A particle in a wavy disc with the harmonics 1, 2 and 6

A hard wall follows (0.6ρ cos t, ρ sin t), with ρ = 1 + 0.2 cos t + 0.15 cos 2t + 0.02 cos 6t. Bound the lowest eigenvalue λ of the continuum −∇² inside.

Bounds, including those on the sums u and v, are rounded outwards (lower ones down, upper ones up). Percentages come from the printed bounds.

The area is 0.61887π, so Faber–Krahn gives λ ≥ 9.344. In polar coordinates, these two sums solve −∇²ψ = k²ψ exactly, for k = 3.07 and 3.15:

u = J₀(3.07r) + 0.49 J₁(3.07r) cos θ − 0.31 J₂(3.07r) cos 2θ − 0.24 J₃(3.07r) cos 3θ + 0.29 J₄(3.07r) cos 4θ − 0.41 J₅(3.07r) cos 5θ + 3.1 J₆(3.07r) cos 6θ
v = J₀(3.15r) + 0.48 J₁(3.15r) cos θ − 0.23 J₂(3.15r) cos 2θ − 0.23 J₃(3.15r) cos 3θ + 0.09 J₄(3.15r) cos 4θ − 0.3 J₅(3.15r) cos 5θ + 3 J₆(3.15r) cos 6θ

Along the part of the wall that symmetry doesn't repeat, with each term rounded to four decimals and left out if that gives zero:

t | r, θ | u on the wall | v on the wall
0° | 0.822, 0.0° | −0.0600 + 0.2407 − 0.1393 − 0.0530 + 0.0221 − 0.0083 + 0.0138 = 0.0160 | −0.0918 + 0.2274 − 0.1053 − 0.0537 + 0.0075 − 0.0068 + 0.0154 = −0.0073
15° | 0.840, 24.1° | −0.0865 + 0.2133 − 0.0944 − 0.0170 − 0.0026 + 0.0046 − 0.0126 = 0.0048 | −0.1179 + 0.2007 − 0.0712 − 0.0171 − 0.0009 + 0.0038 − 0.0141 = −0.0167
30° | 0.886, 43.9° | −0.1508 + 0.1539 − 0.0056 + 0.0411 − 0.0281 + 0.0089 − 0.0024 = 0.0170 | −0.1809 + 0.1429 − 0.0042 + 0.0414 − 0.0095 + 0.0073 − 0.0027 = −0.0057
45° | 0.941, 59.0° | −0.2204 + 0.0956 + 0.0704 + 0.0693 − 0.0190 − 0.0064 + 0.0287 = 0.0182 | −0.2479 + 0.0869 + 0.0525 + 0.0696 − 0.0064 − 0.0052 + 0.0319 = −0.0186
60° | 0.958, 70.9° | −0.2392 + 0.0579 + 0.1181 + 0.0603 + 0.0085 − 0.0161 + 0.0132 = 0.0027 | −0.2657 + 0.0523 + 0.0879 + 0.0604 + 0.0028 − 0.0132 + 0.0147 = −0.0608
75° | 0.902, 80.9° | −0.1721 + 0.0327 + 0.1400 + 0.0295 + 0.0240 − 0.0090 − 0.0132 = 0.0319 | −0.2015 + 0.0302 + 0.1049 + 0.0297 + 0.0081 − 0.0073 − 0.0147 = −0.0506
90° | 0.830, 90.0° | −0.0720 + 0.1403 + 0.0228 − 0.0146 = 0.0765 | −0.1036 + 0.1060 + 0.0077 − 0.0162 = −0.0061
105° | 0.801, 99.1° | −0.0272 − 0.0395 + 0.1295 − 0.0231 + 0.0162 + 0.0053 − 0.0069 = 0.0543 | −0.0592 − 0.0375 + 0.0981 − 0.0234 + 0.0055 + 0.0044 − 0.0077 = −0.0198
120° | 0.774, 109.1° | 0.0142 − 0.0842 + 0.1041 − 0.0392 + 0.0042 + 0.0064 + 0.0041 = 0.0096 | −0.0179 − 0.0804 + 0.0790 − 0.0398 + 0.0014 + 0.0052 + 0.0046 = −0.0479
135° | 0.708, 121.0° | 0.1251 − 0.1411 + 0.0569 − 0.0378 − 0.0074 + 0.0018 + 0.0060 = 0.0035 | 0.0936 − 0.1362 + 0.0434 − 0.0385 − 0.0025 + 0.0015 + 0.0067 = −0.0320
150° | 0.636, 136.1° | 0.2516 − 0.2046 − 0.0041 − 0.0194 − 0.0090 − 0.0020 − 0.0004 = 0.0121 | 0.2222 − 0.1994 − 0.0031 − 0.0198 − 0.0031 − 0.0016 − 0.0004 = −0.0052
165° | 0.595, 155.9° | 0.3253 − 0.2603 − 0.0646 + 0.0075 − 0.0008 − 0.0009 − 0.0018 = 0.0044 | 0.2976 − 0.2549 − 0.0497 + 0.0077 − 0.0003 − 0.0008 − 0.0020 = −0.0024
180° | 0.582, 180.0° | 0.3477 − 0.2848 − 0.0939 + 0.0233 + 0.0065 + 0.0017 + 0.0020 = 0.0025 | 0.3206 − 0.2793 − 0.0723 + 0.0238 + 0.0022 + 0.0014 + 0.0022 = −0.0014

A fine grid with a bound on the second derivative proves u ≥ 0.0010 and v ≤ −0.0012 on the whole wall. As v(0) = 1, a nodal domain of v lies inside, so λ ≤ 3.15² = 9.9225. If u were negative somewhere inside, that nodal domain would have the level 3.07², and so by Faber–Krahn an area of at least 0.6136π. For r ≤ 0.1, |Jₘ(x)| ≤ (x/2)ᵐ/m! gives u ≥ J₀(0.307) − 0.080 > 0. The remaining area 0.60887π is too small. So u is positive, and by Barta λ ≥ 3.07² = 9.4249. Linear programs for the coefficients, which must leave a margin for the gaps in the grid, give:

highest order | lower | upper | gap/upper | time
0 | 6.2 | 17.1 | 64% | 0.1 s
1 | 7.5 | 11.5 | 35% | 0.3 s
2 | 8.8 | 10.3 | 15% | 0.3 s
4 | 9.39 | 9.96 | 5.7% | 0.4 s
7 | 9.56 | 9.77 | 2.1% | 0.8 s
11 | 9.634 | 9.706 | 0.74% | 1.0 s
17 | 9.658 | 9.683 | 0.26% | 1.7 s

The best lower bound, 9.658, beats Faber–Krahn by 3.4%.